Three different atoms in a one-dimensional trap

Atoms A, B and C of masses 2, 2 and 1 move on a continuous line, each in a harmonic trap with ħ = ω = 1. Pairs repel by gδ(x − x′), with g(AB) = 2, g(AC) = 2 and g(BC) = 3. E is the third level of even parity of the internal motion, without the centre of mass's ½.

Bounds are rounded outwards (lower ones down, upper ones up). Gaps come from the printed numbers.

In mass-scaled coordinates this is a plane oscillator, where a pair of reduced mass μ makes a δ line of strength γ = g√μ: 2√1 = 2.0000 for AB, 2√(2/3) = 1.6330 for AC and 3√(2/3) = 2.4495 for BC. Each ordering fills a wedge of angle φ, with cos²φ = 1 × (2/3)/2² = 1/6 (65.91°) for BAC, cos²φ = 1 × (2/3)/2² = 1/6 (65.91°) for ABC and cos²φ = (2/3) × (2/3)/1² = 4/9 (48.19°) for ACB. Free levels are 1, 3, 3, 3, 5, 5, 5, 5, …, and hard cores on all three pairs give 1 + 180°/48.19° in ACB, so 3 ≤ E ≤ 4.736.

In the free states with (2, 0), (1, 1) and (0, 2) quanta along and across AB, √π V = 2.0000 × [[1, 0, 0], [0, 0, 0], [0, 0, 1/2]] + 1.6330 × [[3/8, −0.1318, 5/24], [−0.1318, 5/12, 0.3953], [5/24, 0.3953, 17/24]] + 2.4495 × [[3/8, 0.1318, 5/24], [0.1318, 5/12, −0.3953], [5/24, −0.3953, 17/24]] ≈ [[3.531, 0.108, 0.851], [0.108, 1.701, −0.323], [0.851, −0.323, 3.892]], with eigenvalues 1.622, 2.909 and 4.593, so first order estimates 3 + 2.909/√π = 4.641.

Weinstein weakens each line by letting it act on only n Hermite modes. With G their free resolvent, each negative eigenvalue of 1/γ + G(ε) is a level lifted above ε. Take ε = 3.29 and the mode exp(−x²/2), which leaves 2.79 for the motion across. On one line G = Γ(−1.145)/2Γ(−0.645) = −0.8577. Between lines √π G = Σⱼ C(2j, j) 4⁻ʲ cos²ʲφ/(2j + 1 − ε):
AB and AC: −1/2.29 − (1/12)/0.29 + (1/96)/1.71 + (5/3456)/3.71 + 0.000211/5.71 + …, so the whole series gives G = −0.4048
AB and BC: −1/2.29 − (1/12)/0.29 + (1/96)/1.71 + (5/3456)/3.71 + 0.000211/5.71 + …, so G = −0.4048
AC and BC: −1/2.29 − (2/9)/0.29 + (2/27)/1.71 + (20/729)/3.71 + (70/6561)/5.71 + …, so G = −0.6486.
On AB, AC and BC, 1/γ + G = [[0.5000 − 0.8577, −0.4048, −0.4048], [−0.4048, 0.6124 − 0.8577, −0.6486], [−0.4048, −0.6486, 0.4082 − 0.8577]], with eigenvalues −1.34, −0.029 and 0.314. Of four free levels under 3.29, two can stay, so E ≥ 3.29. At 3.34, [[−0.204, −0.376, −0.376], [−0.376, −0.092, −0.579], [−0.376, −0.579, −0.296]] lifts one of four, too few.

Rayleigh–Ritz with polynomials in each wedge's polar coordinates gives upper bounds. Gaps are relative to the shift from 3, about 0.912.
n | trial functions | lower | upper | gap | time
1 | hard cores | 3.29 | 4.74 | 159% | 70 ms
2 | 19 | 3.908 | 3.975 | 7.3% | 70 ms
4 | 61 | 3.91209 | 3.91233 | 0.026% | 80 ms
8 | 127 | 3.912260 | 3.912313 | 0.0058% | 0.13 s
16 | 271 | 3.912297 | 3.912313 | 0.0018% | 0.28 s
32 | 433 | 3.9123075 | 3.9123126 | 0.00056% | 0.66 s
So 3.9123075 ≤ E ≤ 3.9123126. Eight modes give 3.667 without AB (whose trial ⟨V⟩ is 0.125), 3.754 without AC (whose trial ⟨V⟩ is 0.157) and 3.690 without BC (whose trial ⟨V⟩ is 0.187).

The same methods enclose the other low levels of this symmetry.
level | free | bounds (lower at n = 8) | all cores hard
lowest | 1 | [2.6432, 2.6448] | 1 + 180°/65.91° ≈ 3.731 in BAC
second | 3 | [3.438790, 3.438793] | 1 + 180°/65.91° ≈ 3.731 in ABC
fourth | 3 | [4.4846, 4.4893] | 3 + 180°/65.91° ≈ 5.731 in BAC
fifth | 5 | [5.398311, 5.398318] | 3 + 180°/65.91° ≈ 5.731 in ABC
sixth | 5 | [5.518629, 5.518653] | 1 + 360°/65.91° ≈ 6.462 in BAC

Scaling all couplings:
g(AB), g(AC), g(BC) | lower at n = 16 | upper
0.2, 0.2, 0.3 | 3.1534890 | 3.1534893
1, 1, 1.5 | 3.5966393 | 3.5966472
4, 4, 6 | 4.216329 | 4.216342
20, 20, 30 | 4.6093917 | 4.6093922